Density-matrix bounds for 1,2-dithiete (C₂H₂S₂) as the C1–C2 bond stretches, (8e, 8o)

The model geometry is planar C2v, with these bond lengths in Å: C1–C2 1.35; C1–S2, C2–S1 1.76; S1–S2 2.12; C1–H1, C2–H2 1.08. Angle: H1–C1–C2 132°. From there C1–C2 is set to r = 1.2, 1.35, 1.5, 1.6, 1.8, 1.9 and 2.1 Å, with the other exactly given coordinates fixed. At each point H is the Coulomb Hamiltonian of 8 electrons in the 8 natural orbitals of a ¹A₁ CASSCF/6-31G solution, with 19 inner orbitals (8 a₁, 2 a₂, 2 b₁, 7 b₂) kept full. This finite model is defined by its integrals in double precision, and its lower bounds say nothing about the continuum.

Orbitals at 1.35 Å (C2v labels; main atomic weights):
1 (a₁): σ(C1–C2); C 2p 50%, C 2s 38%
2 (a₁): σ(C–C, C–S); C 2p 55%, S 3p 43%
3 (b₂): mixed; S 3p 56%, C 2p 29%
4 (b₁): π(C1–C2); C 2p 99%
5 (a₂): π*(C1–C2); C 2p 93%
6 (a₁): σ*(C–S); S 3p 42%, C 2p 32%
7 (b₂): σ*(C–C, C–S); S 3p 40%, C 2p 29%, C 2s 24%
8 (b₂): σ*(C1–C2); C 2p 64%, C 2s 32%

E(r) is H's lowest singlet eigenvalue, in millihartree (mEh) from −871.741 hartree. The correlation energy will mean its depth below the restricted Hartree–Fock solution of H that is reached from Φ, the closed-shell determinant of these orbitals with most weight in that state. How do the lower bounds hold up along this path, and do MP2 or coupled cluster fall below them?

Energy bounds are rounded outwards (lower ones down, upper ones up), and MP2, CCSD and CCSD(T) energies towards E. The bounds' gaps, and the percentages that follow, come from the printed numbers.

⟨H⟩ is linear in the one- and two-electron density matrices (the moments), so its minimum under conditions that every state obeys is a lower bound, here certified in interval arithmetic. The minimizing moments are called the optimum. With annihilators a, occupations n = a†a and their total N, ⟨B†B⟩ ≥ 0 for any linear combination B of monomials aa (D), a†a† (Q) or a†a (G). For aaa (T1) or a†aa (T2), the three-electron terms cancel in ⟨B†B + BB†⟩ ≥ 0. The moments are spin-invariant, and obey the sum rules ⟨X(N − 8)⟩ = ⟨XS_z⟩ = 0 for X = 1 or a†a.

Full CI gives the trial state Ψ (¹A₁), which is numerically exact, so the gaps below are the lower bounds' own slack.
r | natural occupations | weight of Φ | correlation energy | E ≤
1.2 Å | 1.99 1.97 1.97 1.95 0.05 0.03 0.03 0.01 | 0.94 | 93.8 | −70.208
1.35 Å | 1.98 1.97 1.97 1.92 0.08 0.03 0.03 0.02 | 0.92 | 106 | −106.740
1.5 Å | 1.98 1.97 1.97 1.89 0.11 0.03 0.03 0.03 | 0.90 | 120 | −93.011
1.6 Å | 1.98 1.97 1.96 1.86 0.14 0.04 0.03 0.03 | 0.89 | 130 | −71.781
1.8 Å | 1.97 1.97 1.93 1.79 0.21 0.07 0.03 0.03 | 0.84 | 153 | −20.974
1.9 Å | 1.97 1.97 1.92 1.74 0.26 0.08 0.03 0.03 | 0.81 | 165 | 4.125
2.1 Å | 1.97 1.97 1.86 1.63 0.37 0.14 0.03 0.03 | 0.74 | 193 | 48.703

Lower bounds, with each gap as a share of the correlation energy:
r | DQ | DQG | DQG+T1 | DQG+T1+T2
1.2 Å | −511 (470%) | −79.63 (10%) | −73.13 (3.1%) | −70.539 (0.35%)
1.35 Å | −839 (691%) | −117.02 (9.7%) | −110.07 (3.1%) | −107.184 (0.42%)
1.5 Å | −1110 (847%) | −104.43 (9.5%) | −96.92 (3.3%) | −93.614 (0.50%)
1.6 Å | −1237 (896%) | −84.12 (9.5%) | −76.15 (3.4%) | −72.523 (0.57%)
1.8 Å | −1412 (909%) | −35.40 (9.4%) | −26.25 (3.4%) | −22.078 (0.72%)
1.9 Å | −1475 (896%) | −11.34 (9.4%) | −1.51 (3.4%) | 2.806 (0.80%)
2.1 Å | −1570 (839%) | 31.93 (8.7%) | 42.58 (3.2%) | 46.960 (0.90%)
mean seconds | 0.09 | 0.2 | 0.4 | 2.0

Next is the DQG optimum, uncertified. An eigenvalue is the least value of a condition's mean square over B with coefficients of norm 1 (– if above −10⁻⁵).
r | DQG gap | largest difference from Ψ's occupations | T1 eigenvalue | T2 eigenvalue | gap closed by T1
1.2 Å | 9.422 | 0.0081 | −0.0051 | −0.0080 | 69%
1.35 Å | 10.28 | 0.011 | −0.0058 | −0.0091 | 68%
1.5 Å | 11.419 | 0.016 | −0.0066 | −0.011 | 66%
1.6 Å | 12.339 | 0.019 | −0.0072 | −0.012 | 65%
1.8 Å | 14.426 | 0.022 | −0.0090 | −0.017 | 63%
1.9 Å | 15.465 | 0.019 | −0.011 | −0.021 | 64%
2.1 Å | 16.773 | 0.011 | −0.018 | −0.031 | 63%

At 1.35 Å, Ψ has the leading weights |22220000⟩ 0.925, |22202000⟩ 0.028, |21120110⟩ 0.0090 (digits are occupations of that point's natural orbitals, in order). The DQG optimum violates T1, for example on orbitals 2 [σ(C–C, C–S)], 6 [σ*(C–S)], 7 [σ*(C–C, C–S)] and 8 [σ*(C1–C2)]. Take B₁ = a₇↑a₆↑a₂↑ and B₂ = a₈↑a₆↑a₂↑ (braces are anticommutators).
rounded mean of | Ψ | DQG
{B₁†, B₁} = n₂↑n₆↑n₇↑ + (1−n₂↑)(1−n₆↑)(1−n₇↑) = 1 − n₂↑ − n₆↑ − n₇↑ + n₂↑n₆↑ + n₂↑n₇↑ + n₆↑n₇↑ | 0.0043 | 0.0018
{B₂†, B₂} = n₂↑n₆↑n₈↑ + (1−n₂↑)(1−n₆↑)(1−n₈↑) | 0.0033 | 0.0003
{B₁†, B₂} = [n₂↑n₆↑ − (1−n₂↑)(1−n₆↑)]a†₇↑a₈↑ = −(1 − n₂↑ − n₆↑)a†₇↑a₈↑ | −0.0025 | −0.0044
In the last column the cross term's size exceeds the Cauchy–Schwarz limit √(0.0018×0.0003) = 0.0007. For B = B₁ + B₂, ⟨B†B + BB†⟩ = 0.0018 + 0.0003 − 2×0.0044 = −0.0067, against 0.0026 in Ψ. Alone, this 2×2 block gives E ≥ −116.82, closing 1.9% of the gap.

That optimum also violates T2, for example on orbitals 1 [σ(C1–C2)], 2 [σ(C–C, C–S)], 3 [mixed] and 8 [σ*(C1–C2)]. Take B₁ = a†₃↑a₈↑a₂↑ and B₂ = a†₃↑a₈↑a₁↑.
rounded mean of | Ψ | DQG
{B₁†, B₁} = n₂↑(1−n₃↑)n₈↑ + (1−n₂↑)n₃↑(1−n₈↑) = n₃↑ − n₂↑n₃↑ + n₂↑n₈↑ − n₃↑n₈↑ | 0.0105 | 0.0079
{B₂†, B₂} = n₁↑(1−n₃↑)n₈↑ + (1−n₁↑)n₃↑(1−n₈↑) | 0.0041 | 0.0036
{B₁†, B₂} = [(1−n₃↑)n₈↑ − n₃↑(1−n₈↑)]a†₂↑a₁↑ = −(n₃↑ − n₈↑)a†₂↑a₁↑ | −0.0042 | −0.0066
In the last column the cross term's size exceeds the Cauchy–Schwarz limit √(0.0079×0.0036) = 0.0053. For B = B₁ + B₂, ⟨B†B + BB†⟩ = 0.0079 + 0.0036 − 2×0.0066 = −0.0017, against 0.0062 in Ψ. Alone, this 2×2 block gives E ≥ −116.98, closing 0.4% of the gap.

At 2.1 Å, where the DQG gap is largest in mEh, Ψ has the leading weights |22220000⟩ 0.737, |22202000⟩ 0.138, |22111100⟩ 0.043. The DQG optimum violates T1, for example on orbitals 3 [σ(C1–C2)], 4 [π(C1–C2)], 5 [π*(C1–C2)] and 6 [σ*(C1–C2)]. Take B₁ = a₆↓a₄↑a₃↑ and B₂ = a₅↑a₄↓a₄↑.
rounded mean of | Ψ | DQG
{B₁†, B₁} = n₃↑n₄↑n₆↓ + (1−n₃↑)(1−n₄↑)(1−n₆↓) = 1 − n₃↑ − n₄↑ − n₆↓ + n₃↑n₄↑ + n₃↑n₆↓ + n₄↑n₆↓ | 0.004 | 0.000
{B₂†, B₂} = n₄↑n₄↓n₅↑ + (1−n₄↑)(1−n₄↓)(1−n₅↑) | 0.002 | −0.002
{B₁†, B₂} = −[n₄↑ + (1−n₄↑)]a†₃↑a†₆↓a₅↑a₄↓ = −a†₃↑a†₆↓a₅↑a₄↓ | 0.000 | 0.005
The last column's −0.002 for B₂ is already impossible, and the cross term makes it worse. For B = B₁ − B₂, ⟨B†B + BB†⟩ = 0.000 − 0.002 − 2×0.005 = −0.012, against 0.006 in Ψ. Alone, this 2×2 block gives E ≥ 32.30, closing 2.2% of the gap.

That optimum also violates T2, for example on orbitals 3 [σ(C1–C2)], 5 [π*(C1–C2)] and 6 [σ*(C1–C2)]. For B = a†₅↓a₆↑a₃↑, {B†, B} = n₃↑(1−n₅↓)n₆↑ + (1−n₃↑)n₅↓(1−n₆↑) = n₅↓ − n₃↑n₅↓ + n₃↑n₆↑ − n₅↓n₆↑ has the mean 0.003 in Ψ, but −0.005 in that optimum. Alone, this inequality gives E ≥ 32.07, closing 0.8% of the gap.

MP2, CCSD (iterated from the CISD amplitudes) and CCSD(T) are floating-point values for the same H, on the restricted Hartree–Fock solution that Φ relaxes to.
r | HOMO–LUMO gap (hartree) | MP2 | CCSD | CCSD(T)
1.2 Å | 0.75 | −50.2 | −69.70 | −69.96
1.35 Å | 0.65 | −85.4 | −105.97 | −106.30
1.5 Å | 0.55 | −70.5 | −91.83 | −92.25
1.6 Å | 0.50 | −48.8 | −70.22 | −70.70
1.8 Å | 0.42 | 2.3 | −18.4 | −19.00
1.9 Å | 0.38 | 27.0 | 7.3 | 6.6
2.1 Å | 0.33 | 69.9 | 52.9 | 52.0
All the values shown lie above the upper bounds, and so above E.

One point's lower bound and another's upper bound enclose E(2.1 Å) − E(1.35 Å), which the trial energies put at 155.443.
conditions | at least | at most | width over that
DQG | 31.93 − (−106.740) = 138.67 | 48.703 − (−117.02) = 165.723 | 17%
DQG+T1 | 42.58 − (−106.740) = 149.32 | 48.703 − (−110.07) = 158.773 | 6.1%
DQG+T1+T2 | 46.960 − (−106.740) = 153.7 | 48.703 − (−107.184) = 155.887 | 1.4%
DQG proves that 1.35 Å is the lowest of these points in this orbital space, whereas DQ cannot rule out 1.2 Å, 1.5 Å, 1.6 Å, 1.8 Å, 1.9 Å or 2.1 Å.